Certifying the spin gap of a 10-site piece of the triangular lattice in the Hubbard model

The sites, with one orbital each, lie on a triangular grid:

 1   2
   3   4   5
 6       7   8
   9  10

The 14 nearest-neighbour bonds are 1–2–3–4–5, 7–8, 9–10, 1–3, 2–4, 3–6, 4–7, 5–7, 5–8, 6–9 and 7–10. The Hamiltonian is H = −t Σ hᵢⱼ + U Σ nᵢ↑nᵢ↓, where hᵢⱼ = Σσ (c†ᵢσ cⱼσ + h.c.) hops along a bond. Here t = 1 and U = 2, so energies are in units of t.

For eight electrons in this finite lattice model, E(S) is the lowest energy with total spin S. Which spin lies lowest, and by how much?

Bounds are rounded outwards (lower ones down, upper ones up). Gaps and ratios come from the rounded numbers.

The one-electron levels are −3.129, −2.170, −1.449, −0.311, 0, 0.737, 1, 1.481, 1.611 and 2.230, so eight free electrons close a shell below a gap of 0.311. Site by site, the frontier orbitals are (0.26, 0.26, −0.18, 0, −0.26, −0.58, 0.18, −0.26, 0, 0.58) at −0.311 and (0.58, 0, 0, −0.58, 0, 0, 0, 0.58, 0, 0) at 0. The table has the first four of the five possible spins.

S | multiplets | free electrons | E(S) ≤ (Lanczos vector)
0 | 13,860 | −14.12 | −11.274
1 | 20,790 | −13.81 | −11.356
2 | 8,250 | −11.62 | −9.760
3 | 1,155 | −8.45 | −7.336

The trial states suggest Δ = E(0) − E(1) ≈ 0.082, but a positive lower bound on Δ needs a lower bound on E(0) above −11.356. We minimize ⟨H⟩ over moments for which ⟨A†B⟩ is a positive semidefinite matrix, and verify the dual solution in interval arithmetic. The sector enters as ⟨A†Z⟩ = 0 for Z = Σnᵢ − 8 and the total Sᶻ − S and S⁺, which annihilate a multiplet's top state. Moments are averaged over the symmetry (1↔8, 2↔5, 3↔7, 6↔10). Rung 0 draws A and B from 1, cᵢσ, nᵢ, nᵢ↑nᵢ↓, cᵢ↑cᵢ↓ and the spins Sᵢ, and each later rung adds a family, all together with adjoints, spin-rotated images and i ↔ j.

rung | added | moments | seconds | E(0) ≥ | E(1) ≥ | Δ ≥ | Δ ≤
0 | – | 183 and 331 | 0.1 | −13.956 | −13.807 | −2.600 | 2.533
1 | nᵢ↓cᵢ↑ on the 10 sites | 254 and 473 | 0.2 | −11.990 | −11.647 | −0.634 | 0.373
2 | Sᶻᵢcⱼ↑ + S⁻ᵢcⱼ↓ on the 14 bonds | 642 and 1291 | 1.5 | −11.568 | −11.465 | −0.212 | 0.191
3 | Sᶻᵢcₖ↑ + S⁻ᵢcₖ↓ on the 15 pairs i, k two bonds apart | 1373 and 2930 | 12 | −11.495 | −11.432 | −0.139 | 0.158
4 | c†ᵢσ cⱼσ′ and cᵢσ cⱼσ′ on the 14 bonds | 1737 and 3908 | 23 | −11.488 | −11.429 | −0.132 | 0.155

No rung proves Δ > 0: the last leaves 0.214 between the bounds on E(0), which is 2.6 times the expected gap. The differences of each rung's two lower bounds, −0.343, −0.103, −0.063 and −0.059 from rung 1 on, are only estimates, and rungs 1, 2, 3 and 4 have the sign opposite to the trial states'.

Fixing Sᶻ = 0 alone could never prove this order, since the triplet has such a component too. At rung 2 the bound with no condition on the spin is −11.572, against −11.568 for S = 0.

Some uncertified moments at rung 4, beside the symmetry-averaged trial states', are:

moment | S = 0, optimum | S = 0, trial | S = 1, optimum | S = 1, trial
⟨Sᶻ₁⟩ | 0.000 | 0.000 | 0.222 | 0.227
⟨Sᶻ₂⟩ | 0.000 | 0.000 | 0.015 | 0.009
⟨Sᶻ₃⟩ | 0.000 | 0.000 | 0.004 | −0.001
⟨Sᶻ₄⟩ | 0.000 | 0.000 | 0.172 | 0.180
⟨Sᶻ₆⟩ | 0.000 | 0.000 | 0.195 | 0.204
⟨Sᶻ₉⟩ | 0.000 | 0.000 | −0.044 | −0.058
⟨h₁₂⟩ | 1.065 | 1.073 | 1.052 | 1.057
⟨h₁₃⟩ | 0.864 | 0.945 | 0.870 | 0.876
⟨h₂₃⟩ | 1.065 | 1.098 | 1.102 | 1.120
⟨h₂₄⟩ | 0.832 | 0.785 | 0.818 | 0.813
⟨h₃₄⟩ | 0.741 | 0.734 | 0.734 | 0.736
⟨h₃₆⟩ | 0.869 | 0.763 | 0.844 | 0.830
⟨h₆₉⟩ | 1.247 | 1.248 | 1.239 | 1.248
electrons per orbital at −0.311 | 1.082 | 0.980 | 1.000 | 0.995
electrons per orbital at 0.000 | 0.922 | 0.997 | 1.001 | 0.998
electrons per orbital at 0.737 | 0.037 | 0.038 | 0.045 | 0.037
electrons per orbital at 1.000 | 0.023 | 0.054 | 0.028 | 0.028

For other values of U the first rungs give these lower bounds on Δ.

U | E(1) ≤ | E(0) ≤ | difference | rung 1 | rung 2
−8 | −31.510 | −36.236 | −4.726 | −5.861 | −5.708
−2 | −17.187 | −18.190 | −1.003 | −1.439 | −1.324
1 | −12.466 | −12.495 | −0.029 | −0.372 | −0.144
4 | −9.731 | −9.660 | 0.071 | −1.080 | −0.394
8 | −7.991 | −7.952 | 0.039 | −1.517 | −0.588
16 | −6.681 | −6.661 | 0.020 | −1.738 | −0.674